Ground-state bootstrap of a Kerr oscillator with two- and four-photon driving

A bosonic mode a has, with no cut-off on the number of quanta,
  H = a†²a² − 2a†a + (a†² + a²) − 0.25(a†⁴ + a⁴).
Bound its lowest eigenvalue E₀ on both sides.

Bounds, including derived ones, are rounded outwards (lower ones down, upper ones up). Widths and growth factors come from the printed numbers, and keep two significant digits.

Means are taken in a ground state, averaged over a → −a and complex conjugation, so they are real. The equation of motion is
  [a, H] = −a†³ + 2a†a² + 2a† − 2a
For y(m, n) = ⟨a†ᵐaⁿ⟩, stationarity is the recursion
  n y(m + 3, n − 1) + 2(m − n) y(m + 1, n + 1) − m y(m − 1, n + 3) + 1.5n(n − 1) y(m + 2, n − 2) − 2n y(m + 1, n − 1) + (m − n)(m + n − 3) y(m, n) + 2m y(m − 1, n + 1) − 1.5m(m − 1) y(m − 2, n + 2) + n(n − 2)(n − 1) y(m + 1, n − 3) − n(n − 1) y(m, n − 2) + m(m − 1) y(m − 2, n) − m(m − 2)(m − 1) y(m − 3, n + 1) + 0.25n(n − 3)(n − 2)(n − 1) y(m, n − 4) − 0.25m(m − 3)(m − 2)(m − 1) y(m − 4, n) = 0
Some of its first cases, as ⟨[O, H]⟩ = 0, are
  O = a²: 2⟨a†a³⟩ − 5⟨a²⟩ + 4⟨a†a⟩ + 2 = 0
  O = a†a³: ⟨a⁶⟩ + ⟨a†²a⁴⟩ − 2⟨a⁴⟩ − 7⟨a†a³⟩ + 6⟨a†²a²⟩ − 6⟨a²⟩ + 6⟨a†a⟩ = 0
  O = a⁴: 8⟨a†a⁵⟩ − 4⟨a†³a³⟩ + 4⟨a⁴⟩ + 8⟨a†a³⟩ − 18⟨a†²a²⟩ + 12⟨a²⟩ − 24⟨a†a⟩ − 6 = 0
  O = a†a⁵: ⟨a⁸⟩ + 8⟨a†²a⁶⟩ − 5⟨a†⁴a⁴⟩ − 2⟨a⁶⟩ + 12⟨a†a⁵⟩ + 10⟨a†²a⁴⟩ − 30⟨a†³a³⟩ + 20⟨a†a³⟩ − 60⟨a†²a²⟩ − 30⟨a†a⟩ = 0
No operator lowers the ground energy, so ⟨O†[H, O]⟩ ≥ 0:
  O = a: ⟨a⁴⟩ − 2⟨a†²a²⟩ − 2⟨a²⟩ + 2⟨a†a⟩ ≥ 0
  O = a†: −⟨a⁴⟩ + 2⟨a†²a²⟩ + 2⟨a²⟩ + 2⟨a†a⟩ − 2 ≥ 0
  O = a†a: 4⟨a⁴⟩ − 4⟨a²⟩ ≥ 0
  O = a²: 2⟨a†a⁵⟩ − 4⟨a†³a³⟩ + 3⟨a⁴⟩ − 4⟨a†a³⟩ + 2⟨a†²a²⟩ − 2⟨a²⟩ ≥ 0
  O = a†²: −2⟨a†a⁵⟩ + 4⟨a†³a³⟩ − 7⟨a⁴⟩ + 4⟨a†a³⟩ + 22⟨a†²a²⟩ + 10⟨a²⟩ + 16⟨a†a⟩ − 4 ≥ 0

For a short certificate, H equals −8.94 + v†Gv, where the positive pivots of G's Gaussian elimination show that it is a sum of squares:
  v = (a², a†a, a†², 1), G = [0.3774, −0.2921, −0.25, 1.733; −0.2921, 0.4014, 0.2921, −1.6431; −0.25, 0.2921, 0.2212, −1.3172; 1.733, −1.6431, −1.3172, 8.4976], pivots ≈ 0.38, 0.18, 1.4×10⁻⁴, 0.018
So E₀ ≥ −8.94.

By themselves, squares O†O with O above degree 2 add nothing, since their leading terms can't cancel. They count in the rows that impose both ⟨O†O⟩ ≥ 0 and ⟨O†[H, O]⟩ ≥ 0. The table has the least and greatest ⟨H⟩ that the constraints allow, for all O up to a degree, from exactly checked semidefinite duals. The width between them is relative to 0.898, the best upper bound's gain over the best coherent state, whose energy is about −8.

constraints | free moments | lower | upper | width | seconds
squares only | 5 | −8.920 | none | — | 0.01
both, degree 2 | 6 | −8.920 | −1.635 | 8.1 | 0.03
both, degree 3 | 8 | −8.915 | −7.642 | 1.4 | 0.04
both, degree 4 | 10 | −8.898065 | −8.859 | 0.044 | 0.06
both, degree 5 | 12 | −8.8980028 | −8.8906 | 0.0082 | 0.1
both, degree 6 | 14 | −8.898001100 | −8.8933 | 0.0052 | 0.2
both, degree 7 | 16 | −8.898001100 | −8.89800089 | 2.3×10⁻⁷ | 0.3

A trial state with 70 oscillator states gives E₀ ≤ −8.898001099. With constraints left out at degree 5, each bound's distance from the opposite end of the best interval, [−8.898001100, −8.898001099], grows by the factor in brackets:

restriction | lower | upper
O above degree 2 only annihilates | −8.920 (×13000) | −2.358 (×880)
O above degree 2 has at most one creation operator | −8.920 (×13000) | −2.786 (×830)
⟨O†[H, O]⟩ ≥ 0 only to degree 4, stationarity kept | −8.8980037 (×1.5) | −8.8898 (×1.1)
⟨O†O⟩ only to degree 4 | −8.8980096 (×5.0) | −8.8904 (×1.0)

With ⟨H⟩ at most the trial state's energy, the constraints bound other means, beside uncertified values.

mean of | certified at degree 5 | an optimum with squares only
a†a | [4.10055, 4.10057] | 4.09
a†²a² | [18.86620, 18.86625] | 18.80
a†² + a² | [−8.40830, −8.40827] | −8.44

The best coherent state, rounded to a = 2i, gives E₀ ≤ −8.000. The ratio ⟨a†²a²⟩/⟨a†a⟩² is in [1.1220, 1.1221], so the quanta are bunched. The variance of a + a† is in [0.7928, 0.7929], below the vacuum's 1.